Effective mass along ∇z from the ground state's density, in an orthorhombic lattice with space group Pbam

In the infinite continuum, H = −∇² + (∇²√ρ)/√ρ has ground state √ρ, where

ρ = 1 + 0.25 C₁ + 0.5 C₂ − 0.4 C₃
C₁ = cos z
C₂ = cos x cos y cos z
C₃ = sin x sin 2y

The coordinates are the phases of the reciprocal basis vectors, in which ∇² = ∂x² + 0.75∂y² + 1.25∂z². For small k along ∇z the lowest band is φ|k|². Bound φ = m/m*, which is also a mean-field condensate's superfluid fraction at this density.

Bounds are rounded outwards (lower ones down, upper ones up). Percentages come from the printed numbers.

For periodic u, the state √ρ exp(iκ(z + u)) has energy κ²J, where J = ⟨ρ|∇(z + u)|²⟩ is a mean over the cell. The best u is exact to order κ², so φ = min J/1.25. Subdividing the cell proves 0.19 ≤ ρ ≤ 1.81, so φ ≥ 0.19. By Cauchy–Schwarz, any conserved current also gives a lower bound. A uniform one gives φ ≥ 1/⟨1/ρ⟩ ≥ 0.86, and straight streamlines (Leggett) the mean of each line's harmonic mean, φ ≥ 0.92. At fixed z, ρ averages to 1 + 0.25 cos z, so the best u(z) gives the harmonic mean of that, φ ≤ 0.969.

Any u has a residual r = ∇·ρ∇(z + u), and correcting it would lower J by exactly ⟨r (−∇·ρ∇)⁻¹ r⟩. Replacing ρ there by its extremes puts the minimum between J − R/0.19 and J − R/1.81, where R = ⟨r (−∇²)⁻¹ r⟩. These ten waves are needed, with −∇²f = tf:

wave | t | mean square
f₁ = sin z | 1.25 | 1/2
f₂ = cos x cos y sin z | 3 | 1/8
f₃ = sin 2z | 5 | 1/2
f₄ = sin x sin 2y sin z | 5.25 | 1/8
f₅ = sin 2x sin y sin z | 6 | 1/8
f₆ = cos x cos y sin 2z | 6.75 | 1/8
f₇ = cos 2y sin 2z | 8 | 1/4
f₈ = cos 2x sin 2z | 9 | 1/4
f₉ = sin 2x sin 3y sin z | 12 | 1/8
f₁₀ = cos 2x cos 2y sin 2z | 12 | 1/8

∇z·∇C₁ = −1.25 f₁, ∇z·∇C₂ = −1.25 f₂ and ∇z·∇C₃ = 0. So u = 0 has r = −0.3125 f₁ − 0.625 f₂ and R = 0.3125²×(1/2)/1.25 + 0.625²×(1/8)/3 ≈ 0.05534, giving 0.766 ≤ φ ≤ 0.976, which gains nothing from below. Next vary u in f₁ and f₂.

−∇·(C₁∇f₁) = (5/4) f₃
−∇·(C₂∇f₁) = (5/4) f₆
−∇·(C₃∇f₁) = (5/4) f₄
−∇·(C₁∇f₂) = (17/8) f₆
−∇·(C₂∇f₂) = (5/16) f₃ + (1/2) f₇ + (9/16) f₈ + (3/4) f₁₀
−∇·(C₃∇f₂) = (5/8) f₅ + (11/8) f₉

With coefficients c₁ and c₂, J = 1.25 + 0.3125 c₁ + 0.15625 c₂ + 0.625 c₁² + 0.375 c₂². Near its minimum, u = −0.25 f₁ − 0.21 f₂ has J ≈ 1.1947 and
r = 0.005 f₂ + 0.1109375 f₃ − 0.125 f₄ − 0.0525 f₅ + 0.2678125 f₆ + 0.0525 f₇ + 0.0590625 f₈ − 0.1155 f₉ + 0.07875 f₁₀.
Then R ≈ 0.00338 (its largest parts being 39% from f₆, 36% from f₃ and 11% from f₄), so 0.941 ≤ φ ≤ 0.955. The best u has the symmetry of ∇z·∇ρ, and all such waves up to a cutoff give:

symmetrized waves in u | J/1.25 ≤ | φ ≥ | φ ≤ | width/(1 − φ) | time
2 with t ≤ 3 | 0.956 | 0.941 | 0.955 | 29% | 5 ms
6 with t ≤ 5.25 | 0.9545 | 0.9461 | 0.9536 | 16% | 0.5 ms
14 with t ≤ 9.75 | 0.9530 | 0.9506 | 0.9528 | 4.6% | 0.4 ms
32 with t ≤ 17 | 0.95248 | 0.95212 | 0.95244 | 0.67% | 0.6 ms
71 with t ≤ 28.25 | 0.952394 | 0.952321 | 0.952386 | 0.14% | 1 ms
157 with t ≤ 47.75 | 0.9523745 | 0.9523670 | 0.9523738 | 0.014% | 7 ms
346 with t ≤ 79.25 | 0.95237242 | 0.95237192 | 0.95237236 | 0.00092% | 16 ms

So 1.05000947 ≤ m*/m ≤ 1.05000996. Second order in ρ − 1 gives 1 − 0.05534/1.25, which is provably too high, by about 7.0% of 1 − φ. Along ∇x, φ lies in [0.9779, 0.9780], so that direction is lighter. Along ∇y, φ lies in [0.9591, 0.9592], so that direction is lighter.

Changing the modulation gives:

ρ | second order | certified φ
1 + 0.125 C₁ + 0.25 C₂ − 0.2 C₃ | 0.9889 | [0.9887, 0.9888]
1 + 0.5 C₂ − 0.4 C₃ | 0.9870 | [0.9865, 0.9866]
1 + 0.25 C₁ − 0.4 C₃ | 0.9688 | [0.9678, 0.9679]
1 + 0.25 C₁ + 0.5 C₂ | 0.9557 | [0.9530, 0.9531]